Frustrating spins 1/2 and 7/2 on a 6-site fragment of the face-centred cubic lattice

Site 1 has spin s = 1/2; sites 2…6 have spin s = 7/2. H = Σ J Sᵢ·Sⱼ over 9 bonds:
J = 2 on 2–5, 3–5, 3–6, 4–5, 4–6
J = 1 on 1–2
J = x on 2–3, 2–4, 3–4
As x rises from 0, bound the first point x* at which the ground state's total spin changes.

Bounds are rounded outwards (lower ones down, upper ones up), and the intercepts and slopes of the states' lines are rounded up. Percentages come from the printed bounds.

Write H = A + xB. For x ≤ 0, Lieb–Mattis applies to the sublattices {1,5,6} and {2,3,4}, of spins 1/2 + 2×7/2 = 15/2 and 3×7/2 = 21/2, so S = 3. Let E be the lowest energy with S = 3, and F that of the other 18 sectors. Certified diagonalization (0.5 s) gives, at x = 0:
S | multiplets | energy ≥ | slope ⟨B⟩ ≤
0 | 80 | −112.771 | 6.471
1 | 234 | −121.001 | 14.914
2 | 370 | −129.237 | 24.744
3 | 476 | −137.489 | 35.868
4 | 540 | −134.006 | 36.070
5 | 560 | −127.724 | 35.605
6 | 544 | −119.765 | 35.194
The 12 sectors left out have energy ≥ −110.075.

Split B into solvable pieces, with S(…) summing spins:
  0.5 S(2,3,4)² ≥ 0.5×(1/2)×(3/2) = 0.375
Subtract the squares' s(s+1) terms, 1.5×15.75 = 23.625. So B ≥ 0.375 − 23.625 = −23.25. By Weyl, F ≥ −134.006 − 23.25x while E's state at x = 0 gives E ≤ −137.488 + 35.868x, so x* ≥ 3.482/59.118 ≥ 0.0588.

E and F are concave, so they lie above their chords and below their states' lines ⟨A⟩ + x⟨B⟩. The spin holds while one of E's lines is under F's chords, and has changed once one of F's lines is under E's chords. A coarse scan first finds the spin changed at x = 1, so start there.
x = 1: E ≥ −105.011 with line −121.125 + 16.116x, and F ≥ −108.846 (S = 1) with line −114.173 + 5.329x.
  −137.488 + 35.868x minus F's chord is −3.482 at 0 and 7.226 at 1, so x* ≥ 1×3.482/10.708 ≥ 0.32.
  −114.173 + 5.329x minus E's chord is 23.316 at 0 and −3.833 at 1, so x* ≤ 1×23.316/27.149 ≤ 0.86.
x = 0.5: E ≥ −119.81 with line −137.061 + 34.506x, and F ≥ −117.24 (S = 2) with line −128.654 + 22.831x.
  [0, 0.5] is safe: at worst, at 0.5, −119.808 < −117.240.
  −137.061 + 34.506x minus F's chord is −2.568 at 0.5 and 6.291 at 1, so x* ≥ 0.5 + 0.5×2.568/8.859 ≥ 0.64.
  −114.173 + 5.329x minus E's chord is 8.3015 at 0.5 and −3.833 at 1, so x* ≤ 0.5 + 0.5×8.3015/12.1345 ≤ 0.85.
x = 0.7: E ≥ −113.072 with line −135.848 + 32.54x, and F ≥ −112.863 (S = 2) with line −127.315 + 20.647x.
  [0.5, 0.7] is safe: at worst, at 0.7, −113.070 < −112.863.
  −135.848 + 32.54x minus F's chord is −0.207 at 0.7 and 5.538 at 1, so x* ≥ 0.7 + 0.3×0.207/5.745 ≥ 0.710.
  −127.315 + 20.647x minus E's chord is 0.2099 at 0.7 and −1.657 at 1, so x* ≤ 0.7 + 0.3×0.2099/1.8669 ≤ 0.734.
x = 0.75: E ≥ −111.467 with line −135.1471 + 31.5736x, and F ≥ −111.8524 (S = 2) with line −126.6581 + 19.7411x.
  −135.848 + 32.54x minus F's chord is −0.207 at 0.7 and 0.4094 at 0.75, so x* ≥ 0.7 + 0.05×0.207/0.6164 ≥ 0.7167.
  −127.315 + 20.647x minus E's chord is 0.2099 at 0.7 and −0.36275 at 0.75, so x* ≤ 0.7 + 0.05×0.2099/0.57265 ≤ 0.7184.

So 0.7167 ≤ x* ≤ 0.7184. The width is 0.24% of the lower end, and Weyl's bound reached 8.2% of that end. To first order in x, S = 2 would cross at (−129.237 + 137.489)/(35.868 − 24.744) ≈ 0.742. Classical spins start to cant near 0.667. Further diagonalization finds a ground state with S = 2 at x = 0.72; S = 1 at x = 1; S = 2 at x = 1.5; S = 3 at x = 2 and 3; S = 4 at x = 5; S = 5 at x = 10.